A band-filling lower bound for the Kondo lattice model on the anisotropic triangular lattice at n = 1

Spin-½ electrons move on an infinite two-dimensional lattice. Each site i also has a localized spin ½, labelled i′. The bond vectors, in the lattice basis, are of two types:
  α (sides): (1,0), (0,1), with t = 1
  β (one diagonal): (1,1), with t = 0.7
Each site has six bonds.

  H = −Σ_bonds t T_ij + Σ_sites J_K S_i·S_i′,

with T_ij = Σ_σ (c†_iσ c_jσ + h.c.), n_i = n_i↑ + n_i↓ and S_i the spin at i. Here J_K = 2. There is n = 1 electron per site, and e is the ground-state energy per site. How well does Pauli's principle for composite fermions bound e?

Bounds are rounded outwards (lower ones down, upper ones up). Gaps and percentages come from the printed numbers.

All sites are equivalent, so a ground state averaged over lattice symmetries and spin rotations has ⟨n_iσ⟩ = 1/2. Let F_i = (S_i′·σ)c_i, with σ the Pauli matrices, and y = S_i·S_i′. Summed over spin, c†F = 2y and F†F = (3/4)n_i − 2y. The mean anticommutators are 1 for c and 3/4 − 2⟨y⟩ for F, with no cross term, and ⟨y⟩ ≥ −3/4 makes the latter at most 9/4. For any μ and λ, H − (μ − 3λ/4)N is a quadratic form in (c, F), and each level ε of the hopping matrix gives it the block [[ε − μ, 0.5 + λ/2], [0.5 + λ/2, λ]]. Since 0 ≤ A†A ≤ {A, A†} for any sum A of these operators, the matching block of occupations lies between 0 and diag(1, 9/4). Its least energy f is the sum of the negative eigenvalues of that diagonal matrix times the form's block. They solve E² − τE + D = 0, with τ the product's trace and D its determinant. With both spins,
  e ≥ μ − 0.75λ + 2 avg f(ε),
where avg is the mean over the levels.

The band is ε = −2 cos k₁ − 2 cos k₂ − 1.4 cos(k₁ + k₂). Let w sum the products of t over the walks of j steps from the origin to each site. By j:
    1: 1 on (−1,0), (0,−1), (0,1), (1,0); 0.7 on (−1,−1), (1,1). Σw² = 4.98.
    2: 4.98 on (0,0); 2 on (−1,−1), (−1,1), (1,−1), (1,1); 1.4 on (−2,−1), (−1,−2), (−1,0), (0,−1), (0,1), (1,0), (1,2), (2,1); 1 on (−2,0), (0,−2), (0,2), (2,0); 0.49 on (−2,−2), (2,2). Σw² = 60.9606.
    3: 11.94 on 4 sites; 9.429 on (−1,−1), (1,1); 8.4 on (0,0); 4.47 on 4 sites; 4.2 on 8 sites; 3 on 4 sites; 2.1 on 4 sites; 1.47 on 4 sites; 1 on 4 sites; 0.343 on (−3,−3), (3,3). Σw² ≈ 1106.2.
    4: 60.9606 on (0,0); 41.64 on (−1,−1), (1,1); 37.716 on 4 sites; 35.76 on (−1,1), (1,−1); 29.316 on 4 sites; 24.82 on 4 sites; 18.7204 on (−2,−2), (2,2); 11.2 on 4 sites; 9.88 on 4 sites; 9.772 on 4 sites; 8.4 on 4 sites; 6 on (−2,2), (2,−2); 5.88 on (−3,−3), (3,3); 4 on 4 sites; 2.94 on 4 sites; 2.8 on 4 sites; 1.372 on 4 sites; 1 on 4 sites; 0.2401 on (−4,−4), (4,4). Σw² ≈ 23873.
The moment M_j = avg ε^j is (−1)^j w at the start, and M_2j = Σw². These and longer walks give M_1 = 0, M_2 = 4.98, M_3 = −8.4, M_4 = 60.9606, M_5 = −209.16, M_6 ≈ 1106.2, M_7 ≈ −4809.9 and M_8 ≈ 23873. Numbers marked ≈ are rounded from exact fractions, which the later steps use.

A site's |t| add up to 5.4, so x = ε/5.4 lies in [−1, 1], and any polynomial p(x) ≤ f there gives a bound. It suffices that p ≤ 0, p ≤ τ and p² − τp + D ≥ 0, which exact root isolation confirms. The mean of x^j is M_j/5.4^j, shown rounded where it is long.
  μ = −0.3, λ = 0.1: τ = ε + 0.525, D = 0.225ε − 0.613125, p = −2.626x² + 2.627x − 0.678, and −0.375 + 2(−0.678 − 2.626 × 83/486) gives e ≥ −2.6280.
  μ = 0.2, λ = 0.2: τ = ε + 0.25, D = 0.45ε − 0.9, p = −0.483x⁴ − 1.967x³ − 2.768x² + 3.589x − 0.859, and 0.05 + 2(−0.859 − 2.768 × 83/486 − 1.967 × (−0.053346) − 0.483 × 0.071693) gives e ≥ −2.4729.
  μ = 0.1, λ = 0.2: τ = ε + 0.35, D = 0.45ε − 0.855, p = 0.504x⁶ + 1.578x⁵ + 0.652x⁴ − 2.236x³ − 3.202x² + 3.479x − 0.776, and −0.05 + 2(−0.776 − 3.202 × 83/486 − 2.236 × (−0.053346) + 0.652 × 0.071693 + 1.578 × (−0.045552) + 0.504 × 0.044614) gives e ≥ −2.4625.
For the last, with each entry rounded from its exact value:
ε | τ | D | roots | f | p
−5.4 | −5.050 | −3.285 | −5.633, 0.583 | −5.633 | −5.643
−4.05 | −3.700 | −2.678 | −4.320, 0.620 | −4.320 | −4.322
−2.7 | −2.350 | −2.070 | −3.033, 0.683 | −3.033 | −3.037
−1.35 | −1.000 | −1.463 | −1.809, 0.809 | −1.809 | −1.810
0 | 0.350 | −0.855 | −0.766, 1.116 | −0.766 | −0.776
1.35 | 1.700 | −0.248 | −0.135, 1.835 | −0.135 | −0.137
2.7 | 3.050 | 0.360 | 0.123, 2.927 | 0 | −0.019
4.05 | 4.400 | 0.968 | 0.232, 4.168 | 0 | −0.241
5.4 | 5.750 | 1.575 | 0.288, 5.462 | 0 | −0.001

Upper bounds come from trial states. Uncorrelated sites, filled at random so as to minimize just the on-site terms, have energy −1.5. A Fermi sea among frozen local spins (hardly any net spin) gives e ≤ −1.8673. Separate strips holding 11/15 of the bonds, in matrix-product states of bond dimension 120, give e ≤ −2.0729. A gap is the distance from a lower bound to −2.0729, relative to the energy −1.5 + 2.0729 = 0.5729 gained over the uncorrelated sites.

Higher degrees use longer walks:
highest degree allowed | μ | λ | lower bound | gap | seconds
2 | −0.3 | 0.1 | −2.6280 | 97% | 0.2
4 | 0.2 | 0.2 | −2.4729 | 70% | 0.1
6 | 0.1 | 0.2 | −2.4625 | 68% | 0.1
8 | 0.14 | 0.14 | −2.4415 | 64% | 0.2
12 | 0.15 | 0.14 | −2.4400 | 64% | 0.3
16 | 0.15 | 0.14 | −2.4399 | 64% | 0.7
24 | 0.14 | 0.14 | −2.4395 | 64% | 1

Bounding the two parts of H separately gives −1.8171 for the free band (at degree 24) and −1.5 for the on-site term, or −3.3171 together, a gap of 217%. The table's last row closes 71% of that. With λ = 0, which leaves out the identity for F†F, degree 24 gives −2.4959 in place of −2.4395.

Anderson's bound instead spreads one cell of H − μN over equivalent terms of an operator h on the sites 00 01 10 11, numbered from 1, and takes its lowest level over all particle numbers. Sites are named by position, so 10 is the site at (1,0). The best weights, at μ = 0.51, round to
  h = −2(T_12 + T_13 + T_24 + T_34)/4 − 0.7 T_14 + 1.93(S_1·S_1′ + S_4·S_4′)/2 + 0.07(S_2·S_2′ + S_3·S_3′)/2 − 0.46(n_1 + n_4)/2 − 0.05(n_2 + n_3)/2.
With 0, 1, 2, … electrons the lowest levels are about 0.00, −1.99, −3.34, −3.383, −3.401, −3.399, −3.07, −2.13, −1.02. The proved minimum gives e ≥ −3.4009 + 0.51 = −2.8909. A separate certificate, not shown, has less rounded coefficients, and its own minimum over all particle numbers gives −2.8908.
Below, n varies, and new upper bounds are from mean-field states.
n | separate parts | degree 24 | cluster | upper bound
1/4 | −1.4477 | −1.2174 | −1.5699 | −1.0867
1/2 | −2.4125 | −1.9259 | −2.7690 | −1.6913
3/4 | −3.0041 | −2.2993 | −2.9981 | −1.9271
1 | −3.3171 | −2.4395 | −2.8908 | −2.0729
The cluster never beats the degree-24 bound here.

Result: −2.4395 ≤ e ≤ −2.0729, a gap of 64%. The lower bound comes from band filling at degree 24, by a separate certificate that is not shown. The best mean-field energy found, −1.8673, is too high by 0.2056 to 0.5722.